Three lower bounds compared for a Coulomb-plus-quadratic potential in three dimensions

(a) A particle in three dimensions has H = −∇² + V with V = r²/10 − 4/r (ħ²/2m = 1). E₀ is its lowest energy with angular momentum ℓ = 2. Bound E₀ by a solvable potential, by a factorization and by Temple's inequality.
(b) As in (a), with V = r² − 4/r.

Bounds are rounded outwards (lower ones down, upper ones up), and energy variances are rounded up. Gaps, percentages and ratios of misses come from the rounded numbers as printed.

(a) Writing ψ = r²Yf(r), with Y a spherical harmonic, makes f a radial function in 7 dimensions, with ∇²f = f″ + 6f′/r and weight r⁶.

The isotonic potential V₀ = 25r²/256 − 279/(64r²) has levels eₙ = (5/16)(4n + 19/4). Since
  r²(V − V₀ + 23/25) = 3r⁴/1280 + 23r²/25 − 4r + 279/64 = (256/279)(r − 279/128)² + 3r⁴/1280 + 17r²/6975 ≥ 0
min–max gives E₀ ≥ 95/64 − 23/25 = 903/1600.

For real W(r), integrating ‖f′ + Wf‖² by parts gives H = A†A + U, with A = d/dr + W and U = V + div W − W², where div W = W′ + 6W/r (it is enough to treat f that vanish near r = 0). As A†A ≥ 0, E₀ ≥ inf U, and a number lies under U if the difference can be written with no negative term. With W = br + a, U = (1/10 − b²)r² − 2abr + 7b − a² + (6a − 4)/r, and inf U is largest near a = 0.667 and b = 0.218. For W = 5r/24 + 2/3,
  div W = 35/24 + 4/r and W² = 25r²/576 + 5r/18 + 4/9
  U = 163r²/2880 − 5r/18 + 73/72
  U − 2/3 = 163r²/2880 − 5r/18 + 25/72 = (1/18)(r − 5/2)² + r²/960 ≥ 0
so E₀ ≥ 2/3 > 0.666.

Let E₁ be the next level in this sector. With the same comparison to V₀ = 25r²/256 − 279/(64r²), min–max gives E₁ ≥ 175/64 − 23/25 = 2903/1600 > 7/4. If E₁ ≥ ρ, then (H − E₀)(H − ρ) ≥ 0, so a state of mean energy η < ρ and variance σ² gives Temple's bounds η − σ²/(ρ − η) ≤ E₀ ≤ η.

For f = φ = e^(−7r/6), (H + 49/36)f = (r²/10 + 3/r)φ. Averaging over the normalized φ², ⟨rⁿ⁺¹⟩/⟨rⁿ⟩ = 3(n + 7)/7, so ⟨1/r²⟩ = 49/270, ⟨1/r⟩ = 7/18, ⟨r⟩ = 3, ⟨r²⟩ = 72/7 and ⟨r⁴⟩ = 58320/343. Then
  (f, (H + 49/36)f) = ⟨r²/10 + 3/r⟩ = 36/35 + 7/6 = 461/210
  ‖(H + 49/36)f‖² = ⟨r⁴/100 + 3r/5 + 9/r²⟩ = 2916/1715 + 9/5 + 49/30 = 10565/2058
so η = −49/36 + 461/210 = 1051/1260 and σ² = 10565/2058 − (461/210)² < 0.315. Thus E₀ ≥ 1051/1260 − 0.315/(7/4 − 1051/1260) = 17819/36351 > 0.490.

So 0.666 ≤ E₀ ≤ 0.835, a gap of 10% of the kinetic energy (1.61). Numerically (uncertified) E₀ ≈ 0.7152. On the same scale the lower bounds 0.564, 0.666 and 0.490 miss it by 9.4%, 3.1% and 14%, and the upper by 7.4%. Here the factorization comes 0.1512/0.0492 ≈ 3.1 times closer than the solvable potential.

(b) The isotonic potential V₀ = r² − 26/(9r²) has levels eₙ = 4n + 17/3. Since
  r²(V − V₀ + 18/13) = 18r²/13 − 4r + 26/9 = (18/13)(r − 13/9)² ≥ 0
min–max gives E₀ ≥ 17/3 − 18/13 = 167/39.

With W = br + a, U = (1 − b²)r² − 2abr + 7b − a² + (6a − 4)/r, and inf U is largest near a = 0.667 and b = 0.823. For W = 5r/6 + 2/3,
  div W = 35/6 + 4/r and W² = 25r²/36 + 10r/9 + 4/9
  U = 11r²/36 − 10r/9 + 97/18
  U − 289/66 = 11r²/36 − 10r/9 + 100/99 = (11/36)(r − 20/11)² ≥ 0
so E₀ ≥ 289/66 > 4.378.

The isotonic potential V₀ = r² − 9/(4r²) has levels eₙ = 4n + 6. Since
  r²(V − V₀ + 16/9) = 16r²/9 − 4r + 9/4 = (16/9)(r − 9/8)² ≥ 0
min–max gives E₁ ≥ 10 − 16/9 = 74/9.

For f = φ = r^(3/2) e^(−3r), (H + 9)f = (r² + 23/r − 39/(4r²))φ. Averaging over the normalized φ², ⟨rⁿ⁺¹⟩/⟨rⁿ⟩ = (n + 10)/6, so ⟨1/r⁴⟩ = 3/7, ⟨1/r³⟩ = 3/7, ⟨1/r²⟩ = 1/2, ⟨1/r⟩ = 2/3, ⟨r⟩ = 5/3, ⟨r²⟩ = 55/18 and ⟨r⁴⟩ = 715/54. Then
  (f, (H + 9)f) = ⟨r² + 23/r − 39/(4r²)⟩ = 55/18 + 46/3 − 39/8 = 973/72
  ‖(H + 9)f‖² = ⟨r⁴ + 46r − 39/2 + 529/r² − 897/(2r³) + 1521/(16r⁴)⟩ = 715/54 + 230/3 − 39/2 + 529/2 − 2691/14 + 4563/112 = 554705/3024
so η = −9 + 973/72 = 325/72 and σ² = 554705/3024 − (973/72)² < 0.81. Thus E₀ ≥ 325/72 − 0.81/(74/9 − 325/72) > 4.295.

So 4.378 ≤ E₀ ≤ 4.514, a gap of 3.2% of the kinetic energy (4.25). Numerically (uncertified) E₀ ≈ 4.4588. On the same scale the lower bounds 4.282, 4.378 and 4.295 miss it by 4.2%, 1.9% and 3.9%, and the upper by 1.3%. Here the factorization comes 0.1638/0.0808 ≈ 2.0 times closer than Temple's inequality.